Closed-walk bounds for the Γ-matrix Kitaev model on the bilayer honeycomb lattice, K = (2, 3)

Spins 3/2, each with five anticommuting Hermitian matrices Γ that square to 1, sit on the infinite bilayer honeycomb lattice. Its 2D cell has four sites (A1 to A4), and A2(−1,0) is A2 shifted by (−1,0) cells. Each cell's eight bonds form two symmetry classes:
class 1, K₁ = 2: A1–A2, A1–A2(−1,0), A1–A2(0,−1), A3–A4, A3–A4(1,0), A3–A4(0,1) (in a layer, making separate nets)
class 2, K₂ = 3: A1–A4, A2–A3 (rungs, making dimers)
A site uses a different Γ for each of its bonds in H = Σ K ΓᵢΓⱼ. Bound the ground-state energy per site, e, without assuming a flux sector.

Bounds are rounded outwards (lower ones down, upper ones up), and any percentage after “over” down. Gaps come from the printed bounds.

Kitaev's mapping turns H into free Majorana fermions with conserved bond signs uᵢⱼ = −uⱼᵢ = ±1. For the best signs, e = −⟨|ε|⟩/2, averaged over the eigenvalues ε of Mᵢⱼ = iKuᵢⱼ. Row sums show |ε| ≤ 9. The moments μₙ = ⟨εⁿ⟩ count closed walks, and odd loops cancel against their reverses. Let w₁, w₂, w₃ be the mean product of iu around these loops, from −1 (π flux) to 1:
w₁: A1–A2–A3–A4, three squares a cell
w₂: A1–A2–A3–A4–A3(−1,0)–A2(−1,0), six hexagons a cell
w₃: A1–A2–A1(1,0)–A2(1,−1)–A1(1,−1)–A2(0,−1), two hexagons a cell
With ΣK² = 21 at A1,
  μ₂ = 21
  μ₄ = 753 + 216w₁
  μ₆ = 31893 + 18792w₁ + 2592w₂ + 384w₃
  μ₈ = 1476993 + 1300752w₁ + 349056w₂ + 52224w₃ + 96768v
where −1 ≤ v ≤ 1 averages the 42 further loops a cell that 8 steps can trace.

Cauchy–Schwarz gives e ≥ −√μ₂/2 ≥ −2.2913. An even polynomial that touches t = |ε| from above at 4 and 6 uses more:
  71424 + 9328t² − 128t⁴ + t⁶ − 48000t = (t − 4)²(t − 6)²(124 + 20t + t²) ≥ 0.
Averaging gives 48000⟨|ε|⟩ ≤ 202821 − 8856w₁ + 2592w₂ + 384w₃, which is at most 214653, at w₁ = −1, w₂ = 1 and w₃ = 1. So e ≥ −71551/32000 > −2.2360.

For a trial sector, take u = 1 along each bond as listed, but −1 on A1–A2 and A3–A4, repeated in every cell. Then w₁ = −1, w₂ = 1 and w₃ = 1, and this sector has μ₄ = 537 and μ₆ = 16077. Hölder's inequality gives e ≤ −√(μ₂³/μ₄)/2 ≤ −2.0764, and polynomials under |ε| of degree 8, 12 and 60 give −2.2172, −2.2312 and −2.2330. An uncertified band sum is −2.2331.

Any even polynomial above |ε| on [0, 9] bounds e from below once every loop is given its worst flux. A linear program picks one of each degree, and Sturm's theorem checks it. The last two columns describe the uncertified optimum, and like the gap they use the loop relations.
degree | loop types | e ≥ | with loop relations | relative gap to −2.2330 | touches at t | w₁, w₂, w₃
2 | 0 | −2.2913 | −2.2913 | 2.6% | 4.6 | –
4 | 1 | −2.2620 | −2.2620 | 1.3% | 4.4, 9.0 | −1
6 | 3 | −2.2357 | −2.2357 | 0.12% | 3.8, 6.0 | −1, 1, 1
8 | 8 | −2.2357 | −2.2347 | 0.076% | 3.7, 5.9, 9.0 | −1, 1, 1
10 | 22 | −2.2357 | −2.2333 | 0.013% | 3.5, 5.0, 6.3 | −1, 1, 1
12 | 76 | −2.2357 | −2.2333 | 0.013% | 3.5, 4.9, 6.3, 9.0 | −1, 1, 1
The 3486 loop relations at degree 12 are among the linear inequalities that follow when two loops' signs fix that of a third.

The best lower bound is the table's entry for degree 10 with loop relations, from a separate polynomial that isn't printed. So −2.2333 ≤ e ≤ −2.2330. At degree 12 with the loop relations, w₁ ≥ −0.99 would force e ≥ −2.2319, so over 99% of those squares have π flux; and w₂ ≤ 0.99 would force e ≥ −2.2324, so over 99% of those hexagons have zero flux; and w₃ ≤ 0.93 would force e ≥ −2.2329, so over 96% of those hexagons have zero flux.